A donor in a prolate valley

The masses along x, y and z are 1, 1 and 2. In effective atomic units H = ½p_x² + ½p_y² + 0.25p_z² − 1/r. Enclose E, the second level with L_z = m = 0 and odd parity under z → −z, in the 3D continuum.

Bounds are rounded outwards (lower ones down, upper ones up). Gaps and percentages come from the printed numbers.

Lowering every inverse mass to 0.5 leaves a Coulomb level with n = 3, so E ≥ −1/(2·0.5·3²) ≥ −0.11112.

To prove E ≥ ε, show that H − ε has at most one negative eigenvalue. For a share t of the kinetic energy, write H − ε = [t(p² + λ²)/2 − 1/r] + W. The bracket is diagonal in the Sturmians, which are Coulomb functions with the common exponent λ and ⟨1/r⟩ = 1. Its entries are tλn − 1, with n = radial nodes + ℓ + 1, so only the first few are negative. W is a sum of squares ‖Xψ‖². Projecting each Xψ on a few Sturmians can only lower it, and leaves a finite matrix (Bazley–Fox).

Take t = 0.5, λ = 0.59 and ε = −0.08703, so that W = 0.25(p_x² + p_y²) + 0.000005. Drop the last term, which is positive. Let c₁ to c₁₂ be ψ's coefficients on (nℓ) = 2p, 3p, 4p, 4f, 5p, 5f, 6p, 6f, 6h, 7p, 7f, 7h. The bracket is nonnegative on all others, and on these it gives
  −0.41c₁² − 0.115c₂² + 0.18c₃² + 0.18c₄² + 0.475c₅² + 0.475c₆² + 0.77c₇² + 0.77c₈² + 0.77c₉² + 1.065c₁₀² + 1.065c₁₁² + 1.065c₁₂².
Projected on n ≤ 6, the term in p_x² + p_y² adds
  0.1171(c₁ + (12/25)c₂ − (2√10/125)c₃ + 0.9107c₄ − (√5/25)c₅ + (9√5/50)c₆ − (3√35/125)c₇ + (9√10/125)c₈ − (√14/50)c₁₀ + (3√3/50)c₁₁)²
  + 0.1416(c₂ + (7√10/40)c₃ − (√10/40)c₄ − (√5/12)c₅ + (3√5/8)c₆ − (√35/20)c₇ + (3√10/20)c₈ − (√14/24)c₁₀ + (√3/8)c₁₁)²
  + 0.1549(c₃ − (1/7)c₄ + (√2/3)c₅ − (√2/14)c₆ − (√14/7)c₇ + (6/7)c₈ − (√35/21)c₁₀ + (√30/14)c₁₁)²
  + 0.1839(c₄ + (5√2/24)c₆ − (1/6)c₈ + (√35/6)c₉ − (√30/72)c₁₁ + (√105/36)c₁₂)²
  + 0.1377(c₅ − (3/14)c₆ − (√70/14)c₁₀ + (3√15/14)c₁₁)²
  + 0.1756(c₆ − (√15/15)c₁₁ + (√210/15)c₁₂)².
The sum has the diagonal −0.293, 0.0536, 0.379, 0.465, 0.653, 0.793, 0.829, 0.927, 0.949, 1.13, 1.20, 1.24. Eliminating c₁₂ down to c₁ gives the pivots 1.24, 1.20, 1.12, 0.947, 0.920, 0.818, 0.758, 0.624, 0.421, 0.327, 0.0073, −0.523. With only one negative pivot, E ≥ −0.08703.

Now every square is projected on n ≤ N + 1 and ℓ ≤ max ℓ + 1. The upper bound is Rayleigh–Ritz's on n ≤ N, with its own λ, and both are checked in interval arithmetic.
N | max ℓ | functions | λ | t | lower | upper | gap/binding | seconds, given λ
3 | 2 | 2 | 0.6 | 0.5 | −0.0901 | −0.0790 | 0.13 | 0.06
4 | 3 | 4 | 0.6 | 0.48 | −0.0879 | −0.0805 | 0.088 | 0.07
6 | 5 | 9 | 0.6 | 0.46 | −0.08458 | −0.08350 | 0.013 | 0.08
8 | 7 | 16 | 0.8 | 0.26 | −0.08396 | −0.083769 | 0.0023 | 0.08
11 | 10 | 30 | 1 | 0.16 | −0.083825 | −0.0838097 | 1.8e-4 | 0.07
15 | 11 | 54 | 1.2 | 0.11 | −0.0838132 | −0.08381143 | 2.1e-5 | 0.09
21 | 13 | 98 | 1.5 | 0.074 | −0.08381174 | −0.083811546 | 2.3e-6 | 0.1
29 | 16 | 168 | 1.5 | 0.074 | −0.083811579 | −0.083811553 | 3.1e-7 | 0.2
The binding energy obeys 0.083811553 ≤ −E ≤ 0.083811579, and relative gaps use its lower end. The earlier lower bounds fall short of the best upper one by 33% (heaviest mass) and 3.8% (the worked projection).

At N = 15 and ε = −0.0838132, W = 0.445(p_x² + p_y²) + 0.195p_z² + 0.0046132. Without the term in p_x² + p_y², the bound is −0.21; without p_z², the bound is −0.20.

Keeping only the lowest angular momenta, at N = 15 and the same λ, with t searched afresh:
max ℓ | its weight in ψ at N = 29 (uncertified) | lower | upper
1 | 0.9695 | −0.101 | −0.0793
3 | 0.0292 | −0.08431 | −0.08352
5 | 0.0012 | −0.083829 | −0.083798
7 | 4.2e-5 | −0.0838137 | −0.08381099
9 | 1.3e-6 | −0.0838133 | −0.08381142

The best Ritz function's moments (uncertified) are ⟨1/r⟩ ≈ 0.168, ⟨x² + y²⟩ ≈ 34.7, ⟨z²⟩ ≈ 43.8, ⟨p_x² + p_y²⟩ ≈ 0.0698 and ⟨p_z²⟩ ≈ 0.196.

Other levels, bounded the same way:
sector | level | lower | upper | level − E ≥ | ≤
m = 0, even in z | 1 | −0.620761 | −0.620710 | −0.536950 | −0.536898
m = 1, even in z | 1 | −0.141712 | −0.141700 | −0.057901 | −0.057888
m = 1, odd in z | 1 | −0.073083 | −0.073079 | 0.010728 | 0.010733
m = 0, odd in z | 1 | −0.185558 | −0.185557 | −0.101747 | −0.101745

Varying the mass along z:
mass along z | binding at least | at most
0.6 | 0.040843 | 0.040844
1.4 | 0.067923 | 0.067925
2 | 0.083811 | 0.083812
2.8 | 0.101776 | 0.101782